Ising wheel of seven spins with a mode that stretches three bonds

With Pauli matrices X, Y, Z, and no cut-off on the quanta, whose energy is the unit,
H = h + a†a + gV(a + a†), g = 0.4,
h = X₁ + X₂ + X₃ + X₄ + X₅ + X₆ + X₇ − 0.5(Z₁Z₂ + Z₁Z₃ + Z₁Z₄ + Z₁Z₅ + Z₁Z₆ + Z₁Z₇ + Z₂Z₃ + Z₂Z₇ + Z₃Z₄ + Z₄Z₅ + Z₅Z₆ + Z₆Z₇),
V = Z₁Z₄ + Z₂Z₇ + Z₅Z₆.
Enclose the lowest energy E.

Bounds are rounded outwards (lower ones down, upper ones up). Gaps come from the printed numbers.

h has the lowest level −8.322. With |A|² = A†A, dropping |a + gV|² leaves h − 0.16V² ≥ −9.241, where
V² = 3 + 2(Z₁Z₂Z₄Z₇ + Z₁Z₄Z₅Z₆ + Z₂Z₅Z₆Z₇).
The bound ignores the commutators
C = [h, V] = −2i(Y₁Z₄ + Z₁Y₄ + Y₂Z₇ + Z₂Y₇ + Y₅Z₆ + Z₅Y₆),
D = [V, C] = −4(X₁ + X₂ + X₄ + X₅ + X₆ + X₇),
C†C = 24 + 8(X₁X₄ + X₂X₇ + X₅X₆) + 8(Y₁Y₂Z₄Z₇ + Y₁Z₂Z₄Y₇ + Z₁Y₂Y₄Z₇ + Z₁Z₂Y₄Y₇ + Y₁Z₄Y₅Z₆ + Y₁Z₄Z₅Y₆ + Z₁Y₄Y₅Z₆ + Z₁Y₄Z₅Y₆ + Y₂Y₅Z₆Z₇ + Y₂Z₅Y₆Z₇ + Z₂Y₅Z₆Y₇ + Z₂Z₅Y₆Y₇).

Eigenstates have ⟨[H, Va]⟩ = ⟨(C − V)a − gV²⟩ = 0. Adding cg times this and its adjoint turns the square into |a + g(1 − c)V − gcC|², and leaves h − g²[(1 + c²)V² − c(1 − c)D + c²C†C]. Its lowest level, a lower bound on E for any c, is at least −9.185 at c = 0.03, −9.156 at 0.05, −9.113 at 0.1, −9.114 at 0.15 and −9.157 at 0.2 (near the best of eleven values tried, 80 ms in all). For c = 0.1 the operator is
h − 0.1616V² + 0.0144D − 0.0016C†C = −0.5232 + 0.9424(X₁ + X₂ + X₄ + X₅ + X₆ + X₇) + X₃ − 0.5(Z₁Z₂ + Z₁Z₃ + Z₁Z₄ + Z₁Z₅ + Z₁Z₆ + Z₁Z₇ + Z₂Z₃ + Z₂Z₇ + Z₃Z₄ + Z₄Z₅ + Z₅Z₆ + Z₆Z₇) − 0.0128(X₁X₄ + X₂X₇ + X₅X₆) − 0.0128(Y₁Y₂Z₄Z₇ + Y₁Z₂Z₄Y₇ + Z₁Y₂Y₄Z₇ + Z₁Z₂Y₄Y₇ + Y₁Z₄Y₅Z₆ + Y₁Z₄Z₅Y₆ + Z₁Y₄Y₅Z₆ + Z₁Y₄Z₅Y₆ + Y₂Y₅Z₆Z₇ + Y₂Z₅Y₆Z₇ + Z₂Y₅Z₆Y₇ + Z₂Z₅Y₆Y₇) − 0.3232(Z₁Z₂Z₄Z₇ + Z₁Z₄Z₅Z₆ + Z₂Z₅Z₆Z₇).

The adiabatic bound works with the coordinate q = (a + a†)/2 instead. The zero-point energy of an oscillator of frequency κ gives a†a ≥ (1 − κ²)q² − (1 − κ)/2, and what is left can be minimized at each q. The lowest level of h + 0.8qV is concave in q, so it lies above its chords, and its slope is at most 2.4 in size. At q = −1.4, −1.2, …, 1.4 it is at least −10.811, −10.406, −10.013, −9.632, −9.269, −8.925, −8.608, −8.323, −8.078, −7.88, −7.737, −7.651, −7.623, −7.652, −7.731. With κ = 0.25 the worst piece is −8.048 + 1.965q + 0.9375q² − 0.375, at q ≈ −1.048, so E ≥ −9.453. A finer and wider grid gives −9.452 at κ = 0.25, and a coherent state at q = −0.95 gives E ≤ −9.013.

Ritz gives −8.748 with 1 quantum, −8.933 with 2, −9.040 with 4 and −9.052153 with 8. From below, E ≥ x if every 128×128 pivot Fₙ = h + n − x − (n + 1)g²VFₙ₊₁⁻¹V is positive, where a completed square shows Fₙ ≥ n/2 for large n. With that and Ritz at 20 quanta, E is in [−9.0521686, −9.0521685] (0.6 s). Relative to the shift from h's level (≈ 0.730) the gaps are 26% (square), 8.3% (commutator) and 55% (adiabatic).

uncertified means | h | V² | D | C†C
lowest level at c = 0 | −8.22 | 6.35 | 13.46 | 30.37
at c = 0.1 | −8.17 | 6.62 | 12.48 | 30.10
Ritz state, with ⟨a†a⟩ ≈ 0.89 | −8.10 | 6.78 | 11.70 | 31.67

As g varies, with the lower bounds on the left:
g | square | commutator (c) | adiabatic (κ) | E | coherent state
0.1 | −8.374 | −8.362 (0.15) | −8.506 (0.82) | [−8.357, −8.356] | −8.350
0.2 | −8.533 | −8.488 (0.15) | −8.733 (0.6) | [−8.468, −8.467] | −8.447
0.3 | −8.815 | −8.725 (0.15) | −9.031 (0.4) | [−8.684, −8.683] | −8.649
0.4 | −9.241 | −9.113 (0.1) | −9.452 (0.25) | [−9.053, −9.052] | −9.013
0.6 | −10.631 | −10.466 (0.1) | −10.861 (0.1) | [−10.408, −10.407] | −10.380
0.8 | −12.836 | −12.700 (0.05) | −13.121 (0.05) | [−12.646, −12.645] | −12.632